Rydberg blockade on a 20-site patch of the Lieb lattice, at detuning Δ = 1.5

20 atoms sit on a square grid of spacing 1 (dots are empty):
  1  2  3  4  5
  6  .  7  .  8
  9 10 11 12  .
 13  . 14  . 15
 16 17 18 19 20
A radius of 1.6 blockades 37 pairs. No such pair may be doubly excited. In units of half the Rabi frequency, H = −Σ σˣᵢ − Δk on the allowed configurations, where k counts excited atoms and Δ = 1.5. Bound the lowest energy E₀.

Bounds, including those on Hψ/ψ, ⟨k⟩ and the cliques' levels, are rounded outwards (lower ones down, upper ones up). Widths come from the printed bounds.

Keeping the blockade only inside the cliques {1,2,6}, {3}, {4,5,8}, {7,11,12}, {9,10,13}, {14,17,18}, {15,19,20}, {16} enlarges the space, which can only lower the energy. Each clique is then a superatom whose drive grows as √size, with lowest level −(1.5 + √(2.25 + 4×3))/2 > −2.638 and −(1.5 + √(2.25 + 4×1))/2 = −2, so E₀ ≥ −6×2.638 − 2×2 = −19.828.

Off-diagonal elements are ≤ 0, so E₀ ≥ min Hψ/ψ for any ψ > 0 (Barta). The N(k) configurations with k excitations leave at most F(k) atoms free to be excited. Take ψ = 1ᵏ. Then Hψ/ψ (last column) is lowest for an excited set that leaves the most free:
k | N | such a set | its free atoms | F | −k − 1.5k − F ≥
0 | 1 | {} | {1…20} | 20 | −20
1 | 20 | {1} | {3,4,5,7…20} | 17 | −19.5
2 | 153 | {1,3} | {5,8…20} | 14 | −19
3 | 576 | {1,3,5} | {9…20} | 12 | −19.5
4 | 1135 | {1,3,5,9} | {11,12,14…20} | 9 | −19
5 | 1143 | {1,3,5,9,16} | {11,12,14,15,18,19,20} | 7 | −19.5
6 | 533 | {1,3,5,9,11,16} | {15,18,19,20} | 4 | −19
7 | 100 | {1,3,5,9,11,16,18} | {15,20} | 2 | −19.5
8 | 6 | {1,3,5,9,11,15,16,18} | {} | 0 | −20
So this ψ gives E₀ ≥ −20.00. From above, ψ = 1.2ᵏ weights the rows by N×1.44ᵏ ≈ 1, 28.8, 317, 1720, 4880, 7077, 4752, 1284, 111. The unrounded weights give ⟨k⟩ ≥ 4.9137, so E₀ ≤ −(1.5 + 2/1.2)⟨k⟩ ≤ −15.56.

Now let ψ be any function of k. Barta gives E₀ ≥ −19.3 if every ratio r(k) = ψ(k+1)/ψ(k) has F(k)r(k) ≤ 19.3 − 1.5k − k/r(k−1). Rounding each down:
  r(0) = 19.3/20 → 0.965
  r(1) = (19.3 − 1.5 − 1/0.965)/17 → 0.9861
  r(2) = (19.3 − 3 − 2/0.9861)/14 → 1.0194
  r(3) = (19.3 − 4.5 − 3/1.0194)/12 → 0.988
  r(4) = (19.3 − 6 − 4/0.988)/9 → 1.0279
  r(5) = (19.3 − 7.5 − 5/1.0279)/7 → 0.9908
  r(6) = (19.3 − 9 − 6/0.9908)/4 → 1.061
  r(7) = (19.3 − 10.5 − 7/1.061)/2 → 1.1012
and finally 19.3 − 12 − 8/1.1012 ≈ 0.035 ≥ 0. This is a tridiagonal eigenproblem with squared off-diagonals (k+1)F(k) = 20, 34, 42, 48, 45, 42, 28, 16. Rayleigh's upper bound replaces F(k) by its mean (k+1)N(k+1)/N(k), giving 20, 2²×153/20 ≈ 30.6, 3²×576/153 ≈ 33.9, 4²×1135/576 ≈ 31.5, 5²×1143/1135 ≈ 25.2, 6²×533/1143 ≈ 16.8, 7²×100/533 ≈ 9.19, 8²×6/100 ≈ 3.84.

Or each excited atom brings its own factor:
atoms | neighbours | factor | true occupation ≈
1, 16 | 1: {2,6} | 1.43 | 0.75
5, 20 | 5: {4,8} | 1.08 | 0.49
3, 18 | 3: {2,4,7} | 1.43 | 0.73
8, 15 | 8: {4,5,12} | 1.08 | 0.23
9 | 9: {6,10,13} | 1.08 | 0.68
2, 17 | 2: {1,3,6,7} | 0.52 | 0.01
4, 19 | 4: {3,5,7,8} | 0.52 | 0.01
6, 13 | 6: {1,2,9,10} | 0.52 | 0.01
11 | 11: {7,10,12,14} | 1.08 | 0.54
12 | 12: {7,8,11,14,15} | 1.08 | 0.15
7, 14 | 7: {2,3,4,10,11,12} | 0.52 | 0.01
10 | 10: {6,7,9,11,13,14} | 1.08 | 0.05
Of the 3667 configurations, none is worse than the first of these three:
  {6,7,8,13,14,15} excited, none free: −9 − 4/0.52 − 2/1.08 ≥ −18.545
  {5,6,7,13,14,15} excited, none free: −9 − 2/1.08 − 4/0.52 ≥ −18.545
  {5,6,7,13,14,20} excited, none free: −9 − 2/1.08 − 4/0.52 ≥ −18.545
So E₀ ≥ −18.545, against −20.00 with one factor.

Barta's and Rayleigh's bounds, each optimized separately, with parameters counted after symmetry and widths relative to the 5.0141 that driving provably gains below −12:
  ψ(k), from the two tridiagonal eigenvalues (8 parameters): [−19.2978, −15.6837], 72%
  a factor per excited atom (12 parameters): [−18.5128, −16.9685], 31%
  × a function of k (19 parameters, 0.1 s): [−18.0060, −16.9732], 21%
  × a factor per free atom (29 parameters, 0.4 s): [−17.2948, −17.0074], 5.7%
  × pair factors at distance 2 in the blockade graph (54 parameters, 2 s): [−17.2071, −17.0087], 4.0%
  eigenvector (all 3667 configurations): [−17.0142, −17.0141]

Elsewhere ψ(k) gives [−4.32, −4.06] at Δ = −4, [−12.18, −10.01] at Δ = 0, [−22.22, −18.48] at Δ = 2 and [−160.80, −160.19] at Δ = 20. For large Δ the ends approach −8Δ − 16/Δ and −8Δ − 3.84/Δ.